Vibrational levels v = 0 to 8 of ⁷⁸Se⁷⁹Br

The ²Π state of ⁷⁸Se⁷⁹Br, not rotating and with electron spin ignored, is modelled in cm⁻¹ on the whole line by

H = −0.9674 d²/dx² + V, V = 26630y² − 300y³ + 200y⁴ − 600y⁵ + 500y⁶, y = 1 − e⁻ˣ < 1.

Here x = 1.5(r − 2.293) for a bond length r in Å, and the reduced mass 39.207 u gives the kinetic coefficient K = 0.9674. V was fitted to CCSD(T)/def2-TZVPP energies from 2.10 to 2.58 Å (rms error 0.2 cm⁻¹ about its unrounded minimum) and made to keep a single well outside that range; the rounded numbers define H.

Enclose the eigenvalues E₀ < … < E₈. Could a single Morse curve have these 9 levels? All claims are about this model, not about experiment.

Bounds, including derived ones and any figure marked "at least", are rounded outwards (lower ones down, upper ones up). Unless stated otherwise, widths and differences come from the printed numbers.

A lower bound on E₈ from a trial function needs one on E₉ first. The Morse curve M = 26400y² lies under V, since V − M ≈ 230y² − 300y³ + 200y⁴ − 600y⁵ + 500y⁶ is never negative for y ≤ 1 (Sturm's theorem). Its levels, 319.6208(v + ½) − 0.9674(v + ½)², are lower bounds by the min–max principle: E₀ ≥ 159.5, E₁ ≥ 477.2, E₂ ≥ 793.0, E₃ ≥ 1106.8, E₄ ≥ 1418.7, E₅ ≥ 1728.6, E₆ ≥ 2036.6, E₇ ≥ 2342.7, E₈ ≥ 2646.8 and E₉ ≥ 2949.0.

As trial functions take φ_v = exp(−(165.38 − v)x − 165.95e⁻ˣ) L_v^(330.76 − 2v)(331.9e⁻ˣ), with L a Laguerre polynomial. They are the eigenfunctions of a Morse curve close to 26642(y − 0.000422)², and their mean energies ε and variances σ² are rational. Kato's inequalities, ε − σ²/(β − ε) ≤ E_v ≤ ε + σ²/(ε − α) for E_(v−1) ≤ α < ε < β ≤ E_(v+1), pass each level's best bound so far to its neighbour. Going down, the first step is 2658.26180 − 5.7470/(2949.0 − 2658.26180) for E₈. Going up from E₀ ≤ 160.2698, the first step is 479.33207 + 2.901/319.06227 for E₁.

v | ε | σ² | lower | upper
0 | 160.26972 | 1.178 | 160.2660 | 160.2698
1 | 479.33207 | 2.901 | 479.3229 | 479.3412
2 | 796.44823 | 3.5574 | 796.4369 | 796.4595
3 | 1111.61795 | 3.4757 | 1111.6068 | 1111.6290
4 | 1424.84100 | 3.019 | 1424.8312 | 1424.8507
5 | 1736.11713 | 2.582 | 1736.1087 | 1736.1255
6 | 2045.44613 | 2.586 | 2045.4377 | 2045.4545
7 | 2352.82776 | 3.4825 | 2352.8163 | 2352.8391
8 | 2658.26180 | 5.7470 | 2658.2420 | 2658.2807

Lehmann's method uses all functions at once: if (H − λ)(H − 2949.0) is negative on a j-dimensional space, at least j levels lie between λ and 2949.0, and as at most 9 lie below that, E_(9−j) > λ. Take exp(−(157.38 + k)x − 165.95e⁻ˣ) for k = 0, …, N − 1, which span φ₀ to φ₈ at N = 9. With Ritz values from above, the widths for some of the levels, in parts per million of the fundamental (319.1 cm⁻¹), are as follows. The first row is the table above, and the others are taken before rounding. Only the first row's time includes optimizing the exponents.

functions | E₀ | E₁ | E₄ | E₆ | E₇ | E₈ | time
one each | 12 | 57 | 61 | 53 | 71 | 120 | 1.0 s
N = 9 | <0.001 | <0.001 | 0.088 | 6.1 | 14 | 50 | 10 ms
N = 13 | <0.001 | <0.001 | <0.001 | <0.001 | <0.001 | 0.17 | 10 ms
N = 17 | <0.001 | <0.001 | <0.001 | <0.001 | <0.001 | <0.001 | 20 ms

For v = 3, 4 and 5, ε is provably below E_v (by up to 0.00094), so the mean alone would have been a false upper bound. The best of these enclosures for ⁷⁸Se⁷⁹Br, rounded outwards, are:

v | E_v | E_v − 2E_(v−1) + E_(v−2)
0 | [160.26608, 160.26609] | –
1 | [479.33033, 479.33034] | –
2 | [796.44793, 796.44794] | [−1.94667, −1.94663]
3 | [1111.61857, 1111.61858] | [−1.94698, −1.94694]
4 | [1424.84194, 1424.84195] | [−1.94729, −1.94725]
5 | [1736.11775, 1736.11776] | [−1.94758, −1.94754]
6 | [2045.44571, 2045.44572] | [−1.94787, −1.94783]
7 | [2352.82553, 2352.82554] | [−1.94816, −1.94812]
8 | [2658.25693, 2658.25694] | [−1.94844, −1.94840]

A Morse spectrum has equal second differences, so these levels are not one. Extrapolating it from the lowest three gives 28E₂ − 48E₁ + 21E₀ for v = 8. That lies in [2658.27340, 2658.27437], and is too high by at least 0.016 cm⁻¹.

Gaps and ratios use the printed bounds unless stated. Intermediate decimals and uncertified values are each rounded from full precision.